The 0–0 Franck–Condon factor for ¹¹B³¹P⁻ → ¹¹B³¹P

In the photodetachment of ¹¹B³¹P⁻, each electronic state has a vibrational Hamiltonian H = −B d²/dρ² + V on ρ = r/rₑ > 0, where r is the bond length and z = 1 − 1/ρ. In cm⁻¹, for the reduced mass 8.1223 u, without rotation or electron spin:

¹¹B³¹P⁻ (²Σ⁺): rₑ = 1.711 Å, B = 0.709, V = 368000z² − 296000z³ − 530000z⁴ − 52000z⁵ + 6800000z⁶, fitted to CCSD(T)/def2-TZVPPD energies from 1.47 to 2.05 Å.
¹¹B³¹P (³Π): rₑ = 1.754 Å, B = 0.6746, V = 331000z² − 326000z³ − 599000z⁴ − 157000z⁵ + 8500000z⁶, fitted to CCSD(T)/def2-TZVPP energies from 1.51 to 2.12 Å.

Outside those ranges each V is only made to keep a single well. These rounded numbers define the problem. Use energy bounds to enclose q, the squared overlap in r of the two exact ground states. All claims are about this model, not about experiment.

Bounds, including any figure marked "at least", are rounded outwards (lower ones down, upper ones up), with Eckart's ε − L and α rounded up, and β − L down. Percentages, ratios and ⟨V⟩ (as ε less the kinetic energy) come from the printed numbers, but ε − L for several functions does not.

If a trial state has energy ε, and L ≤ E₀ and ε < β ≤ E₁, then Eckart's inequality limits its angle α from the ground state: sin²α ≤ (ε − L)/(β − L), in radians. A better L is Temple's, ε − σ²/(β − ε), where σ² is the energy variance. Kratzer's potential D(z − η)² supplies a first L, and β, through its levels D(1 − η)²(1 − g/n²), with g = D/B and n = v + ½ + √(g + ¼).

For ¹¹B³¹P⁻, V ≥ 284780(z − 0.0003)² − 0.2 (g = 401660) gives L = 448.5, and V ≥ 285000(z − 0.0007)² − 1 gives β = 1341. The state ρ^718.6 exp(−717ρ) has kinetic energy 0.709·717²/1436.2 = 253.787 and ⟨V⟩ ≈ 255.377, so ε ≤ 509.164. Then sin²α ≤ 60.7/892.5, and α ≤ 0.264. Its energy variance is 176.0, so Temple's bound is L = 508.951, which gives sin²α ≤ 0.213/832.0 and α ≤ 0.0161. On a grid, uncertified, α = 0.0044.

For ¹¹B³¹P, V ≥ 242000(z − 0.0004)² − 0.15 (g = 358730) gives L = 403.2, and V ≥ 243000(z − 0.001)² − 1 gives β = 1206.8. The state ρ^697.74 exp(−696ρ) has kinetic energy 0.6746·696²/1394.48 = 234.343 and ⟨V⟩ ≈ 236.283, so ε ≤ 470.626. Then sin²α ≤ 67.5/803.6, and α ≤ 0.295. Its energy variance is 234.8, so Temple's bound is L = 470.306, which gives sin²α ≤ 0.320/736.4 and α ≤ 0.0209. On a grid, uncertified, α = 0.0055.

In r the trial states decay as exp(−419.05319r) and exp(−396.80730r), and peak at 1.7148 and 1.7584 Å. With I(n, k) = Γ(n)/kⁿ their overlap is

I(1417.34, 815.86049)/√(I(1438.2, 838.10638)·I(1396.48, 793.6146)) ≈ 0.89430 ≈ cos 0.46393.

Angles between states obey the triangle inequality, so with Temple's bounds the exact states are 0.46393 ± 0.037 apart, and 0.769 ≤ q ≤ 0.829. The table's later rows mix in neighbouring powers of ρ, equally on both sides, and θ is the angle between the two trial states.

functions | L from | ε − L of ¹¹B³¹P⁻ | α of ¹¹B³¹P⁻ | ε − L of ¹¹B³¹P | α of ¹¹B³¹P | θ | q | width/0.800140 | time
1 | Kratzer | 60.7 | 0.264 | 67.5 | 0.295 | 0.4639 | [0.27, 1.00] | 91% | –
1 | Temple | 0.213 | 0.0161 | 0.320 | 0.0209 | 0.46393 | [0.769, 0.829] | 7.5% | 5 ms
3 | Temple | 0.211 | 0.0160 | 0.318 | 0.0208 | 0.46395 | [0.769, 0.829] | 7.5% | 8 ms
5 | Temple | 4.90×10⁻⁵ | 0.000243 | 0.000124 | 0.000411 | 0.4634837 | [0.7996, 0.8007] | 0.14% | 10 ms
7 | Temple | 5.39×10⁻⁶ | 8.05×10⁻⁵ | 1.43×10⁻⁵ | 0.000140 | 0.4634829 | [0.79995, 0.80031] | 0.045% | 20 ms
9 | Temple | 7.27×10⁻⁹ | 2.96×10⁻⁶ | 3.65×10⁻⁸ | 7.05×10⁻⁶ | 0.46348291 | [0.800123, 0.800140] | 0.0021% | 30 ms

Three functions gain almost nothing over one. From 1 to 9 functions the sum of Temple's two gaps shrinks 1.2×10⁷-fold, but that of the angles, which go as their square roots, only 3700-fold. In the last row ¹¹B³¹P contributes 70% of the total. Harmonic states exp(−a(r − rₑ)²/2), with a₁ = 246.094 and a₂ = 227.684 Å⁻² and centres 0.043 Å apart, would give q = [2√(a₁a₂)/(a₁ + a₂)]·exp(−0.043²a₁a₂/(a₁ + a₂)) ≈ 0.80298, too high by at least 0.0028. Since q > ½, no other level of ¹¹B³¹P can take a larger share than v = 0. The nine functions put the zero-point energies in [509.10526, 509.10527] and [470.54163, 470.54164], so it changes by an amount in [−38.56364, −38.56362] cm⁻¹.

Gaps and ratios use the printed bounds unless stated. Intermediate decimals and uncertified values are each rounded from full precision.